Bose–Hubbard model on the Shastry–Sutherland lattice at filling 1

Each site of the infinite Shastry–Sutherland lattice (a square lattice with orthogonal diagonals in every second square) holds any number of bosons, n = b†b. A site has 4 square bonds and 1 diagonal bond.
H = −Σ_square K_ij − Σ_diagonal K_ij + Σ u_i, with K_ij = b_i†b_j + h.c. and u = 2n(n − 1).
Bound e, the lowest energy per site at mean density ⟨n⟩ = 1.

Bounds and percentage ranges are rounded outwards (lower ends down, upper ends up). Gaps and other percentages come from the printed numbers.

Anderson's bound writes H as a sum of overlapping cluster Hamiltonians h, each at least its lowest level. A chemical potential handles the density: replacing u by v = u + 1.3n shifts e by 1.3. Each h conserves N = Σ n, so small N can be diagonalized (levels at or near the minimum are rounded down, to certified floors). For the tail of large N, h is bounded by a sum of one-site floors, since ±K_ij ≤ n_i + n_j.
A square bond has h = −K₁₂ + 0.2(v₁ + v₂). On |1, 1⟩, |2, 0⟩ (symmetrized) it is [0.52, −2; −2, 1.32]. For N = 0…4 the lowest levels are 0, −0.74, −1.1197, −1.118, −0.73. For whole n the floor is 0.4n² − 1.14n ≥ n − 2.82 on each end, so h ≥ N − 5.64, which is at least −0.64 from N = 5 on.
A diagonal bond has the same h as a square bond.
So e ≥ −1.3 + 2 × (−1.1197) + 1/2 × (−1.1197) ≥ −4.100.

For the star of bonds around a site, let h be 0.57u + 0.84n at the centre, plus the mean of 0.34u + 1.03n − 2K over its 4 square neighbours, plus 0.09u + 0.26n − 0.5K for its diagonal neighbour. For N = 0…9 the lowest levels are 0, −0.606, −0.997, −1.262, −1.428, −1.5089, −1.5097, −1.434, −1.284, −1.061, and none is below −0.766 from there to N = 12. For whole n the floor is 1.14n² − 2.8n ≥ 0.44n − 2.1 on the centre, 0.17n² − 0.4125n ≥ 0.44n − 1.0275 on each of 4 tips and 0.18n² − 0.42n ≥ 0.44n − 1 on one tip, so h ≥ 0.44N − 7.21, which is at least −1.49 from N = 13 on. The stars add up to H with u replaced by u + 2.13n, so e ≥ −2.13 − 1.5097 ≥ −3.640.

Trial states bound e from above. The best Gutzwiller product of one-site states that was found has probabilities P(0), P(1), … ≈ 0.278, 0.482, 0.204, 0.033, 0.003, <0.001, … with |⟨b⟩| = 0.97. From its unrounded amplitudes, on-site energy 1.2753 and hopping −4.7162 give e ≤ −3.440. Products of clusters of 2 sites, holding all the diagonal bonds, give −3.448. Those of 3 sites, holding 1/3 of the square bonds and 2/3 of the diagonal bonds, give −3.458. Those of 4 sites, holding 1/2 of the square bonds and 1/2 of the diagonal bonds, give −3.464.

In the table, a cluster's bonds first have equal weights within a class, each with its share of its ends. Then each u, n and bond gets its own weight. The chemical potential is optimized for every entry. Sectors up to the listed N (lower for a row's smaller clusters) are certified one by one, on symmetric states, which hold the lowest level by Perron–Frobenius. A star's rim is the bonds among its tips. Gaps from the reweighted bounds to −3.464 are relative to T = 4.71, the size of the hopping energy in the cluster product.
clusters | sites | N ≤ | states in the largest sector | e ≥ (equal) | e ≥ (reweighted) | gap | seconds
bonds | 2, 2 | 24 | 13 | −4.100 | −4.100 | 14% | 0.2
triangles | 3 | 8 | 25 | −3.859 | −3.858 | 8.4% | 0.09
4-rings + diagonal bonds | 4, 2 | 10 | 47 | −3.829 | −3.807 | 7.3% | 0.1
two triangles on one bond | 4 | 10 | 91 | −3.750 | −3.749 | 6.1% | 0.09
stars | 6 | 15 | 1333 | −3.643 | −3.640 | 3.7% | 0.4
stars with their rims | 6 | 15 | 5016 | −3.660 | −3.640 | 3.7% | 1

Once averaged over the lattice's symmetries, a state has the same ⟨n⟩, ⟨u⟩ and ⟨K⟩ throughout each class, and reweighting exploits that. The optimum of the equally weighted stars has these uncertified averages:
part | averages | its best share of the class's u or K
α: 1 site of degree 5 | ⟨n⟩ = 1.00, ⟨u⟩ = 1.181 | 0.57
β: 4 sites of degree 1 | ⟨n⟩ = 1.00, ⟨u⟩ = 1.090 | 0.34
γ: 1 site of degree 1 | ⟨n⟩ = 1.00, ⟨u⟩ = 1.090 | 0.09
4 square bonds α–β | ⟨K⟩ = 1.91 | 1.00
1 diagonal bond α–γ | ⟨K⟩ = 1.91 | 1.00
After reweighting, ⟨u⟩ = 1.140 on sites, ⟨K⟩ = 1.91 on square bonds and ⟨K⟩ = 1.91 on diagonal bonds. Leaving the weights of n or of u unoptimized gives −3.640 or −3.643. With all weights free, also making equivalent sites agree on every P(n) up to n = 4 adds nothing visible. At the reweighted optimum (−3.640) the 6-site cluster has N = 6, and P(n) ≈ 0.257, 0.512, 0.206, 0.024, 0.001, <0.001, … on a site of degree 5, against 0.274, 0.488, 0.205, 0.031, 0.002, <0.001, … in the cluster product. Thus −3.640 ≤ e ≤ −3.464, and the Gutzwiller bound is too high by 0.50% to 4.3% of T.

With the hopping scaled by s, using reweighted stars:
s | e ≥ | Gutzwiller e ≤ | its largest |⟨b⟩|
1/4 | −0.339 | −0.216 | 0.78
1/2 | −1.324 | −1.168 | 0.92
3/4 | −2.459 | −2.277 | 0.96
5/4 | −4.844 | −4.630 | 0.98
3/2 | −6.060 | −5.836 | 0.98
2 | −8.514 | −8.273 | 0.99
As e is concave in s, the true hopping energy at s = 1 is at least (−8.514 + 3.464)/1 = −5.05 and at most (−3.464 + 1.324)/0.5 = −4.28.